The transverse-field Ising model on a 10-site fragment of the face-centred cubic lattice, at Γ = 1

With Pauli matrices on 10 sites, H = C − Γ Σ Xᵢ and C = Σ J ZᵢZⱼ over 16 bonds:
J = 1 on 3–8, 4–9, 5–8, 6–9
J = −1 on 1–3, 1–4, 2–5, 2–6, 3–7, 4–7, 5–10, 6–10, 7–8, 7–9, 8–10, 9–10
Bound the lowest energy E₀.

Bounds are rounded outwards (lower ones down, upper ones up), and the values g(b) are rounded down before they are summed. Errors come from the printed bounds.

C is least, −8, in 26 configurations, such as {8,9} down, which frustrates 7–8, 7–9, 8–10, 9–10. So −8 − 10×1 = −18 ≤ E₀ ≤ −10, the energy with every X = 1. Give each site half of its bonds' energy, of size at most ½Σ|J|. Xᵢ anticommutes with that, so E₀ ≥ −2×√(1² + 1²) − 4×√(1² + 1.5²) − 4×√(1² + 2²) ≥ −18.984. That ignores frustration. Sharing out only 0.35C, and bounding the rest by C's minimum, E₀ ≥ −0.65×8 − 2×√(1² + 0.35²) − 4×√(1² + 0.525²) − 4×√(1² + 0.7²) ≥ −16.720.

No off-diagonal element is positive, so E₀ ≥ min Hψ/ψ over configurations, for any ψ > 0 (Barta). Take ψ = r^(C/2) with r = 0.713. If flipping site i raises C by 2bᵢ, then Hψ/ψ = Σ g(bᵢ) with g(b) = −b/2 − 0.713ᵇ, which is at least −2.259 at b = 4, −1.863 at 3, −1.509 at 2, −1.213 at 1, −1 at 0, −0.903 at −1, −0.968 at −2, −1.259 at −3, −1.87 at −4. The worst configuration at each value of C:
C | configurations | down spins of the worst | Hψ/ψ
−8 | 26 | {8,9} | 4g(3) + 2g(2) + 4g(0) ≥ −14.47
−6 | 80 | {1,3,4,5,7} | 2g(3) + 3g(2) + g(1) + 3g(0) + g(−1) ≥ −13.369
−4 | 132 | {1,2,3,4,7} | g(4) + 2g(3) + g(2) + 3g(0) + 2g(−1) + g(−2) ≥ −13.268
−2 | 192 | {3,8,9} | 3g(3) + g(2) + 3g(0) + 2g(−2) + g(−3) ≥ −13.293
0 | 206 | {1,3,4,8,9} | 2g(3) + 2g(2) + g(0) + 2g(−1) + 2g(−2) + g(−4) ≥ −13.356
2 | 160 | {1,3,4,5,8} | 2g(2) + 2g(1) + 2g(0) + g(−1) + g(−2) + g(−3) + g(−4) ≥ −12.444
4 | 120 | {3,4,8,9} | 2g(3) + g(2) + g(0) + 3g(−2) + 2g(−3) + g(−4) ≥ −13.527
6 | 64 | {1,3,4,5,8,9} | g(3) + g(2) + g(0) + 2g(−1) + 2g(−2) + g(−3) + 2g(−4) ≥ −13.113
8 | 22 | {1…6,8,9} | 2g(2) + 4g(−1) + 4g(−4) ≥ −14.11
10 | 16 | {3,4,5,8,9} | g(3) + g(0) + 3g(−2) + 3g(−3) + 2g(−4) ≥ −13.284
12 | 4 | {1,3,4,5,6,8,9} | g(2) + 2g(−1) + g(−2) + 2g(−3) + 4g(−4) ≥ −14.281
16 | 2 | {3,4,5,6,8,9} | 2g(−2) + 4g(−3) + 4g(−4) ≥ −14.452
So Barta's bound is E₀ ≥ −14.47.

The eigenvector certifies −13.11075 ≤ E₀ ≤ −13.11074. It has mean X ≈ 0.76, and weight ≈ 0.37 on the 26 minima of C. Optimized Barta and Rayleigh bounds, with sizes counted after symmetry, and errors from that upper end relative to the 3.11074 that it gains below −10:
  log ψ ∝ C (1 parameter): −14.466 (44%) and −12.993 (3.8%)
  a weight per bond (4 parameters): −14.011 (29%) and −13.036 (2.4%)
  + ZᵢZⱼ at distance 2 (12 parameters): −13.279 (5.4%) and −13.1072 (0.11%)
  + all ZᵢZⱼ (16 parameters): −13.265 (5.0%) and −13.1079 (0.091%)
  + any function of each bᵢ (21 parameters, 0.1 s): −13.182 (2.3%) and −13.1093 (0.046%)
Minimizing ⟨H⟩ subject only to ⟨O†O⟩ ≥ 0 needs no enumeration. It gives −13.620 (16%; 52 moments) with O spanned by 1 and single Paulis, −13.606 (16%; 108 moments) with bond ZZ too and −13.132 (0.68%; 677 moments, 0.7 s) with all bond strings.

The two simple lower bounds at other fields, each retuned, with wC shared out among the sites and the rest bounded by C's minimum:
Γ | w | anticommutation ≥ | r | Barta ≥ | E₀ ≤
0.25 | 0.1 | −10.19 | 0.51 | −9.27 | −8.75
3 | 1 | −34.17 | 0.864 | −32.22 | −31.20
10 | 1 | −101.34 | 0.9529 | −100.78 | −100.38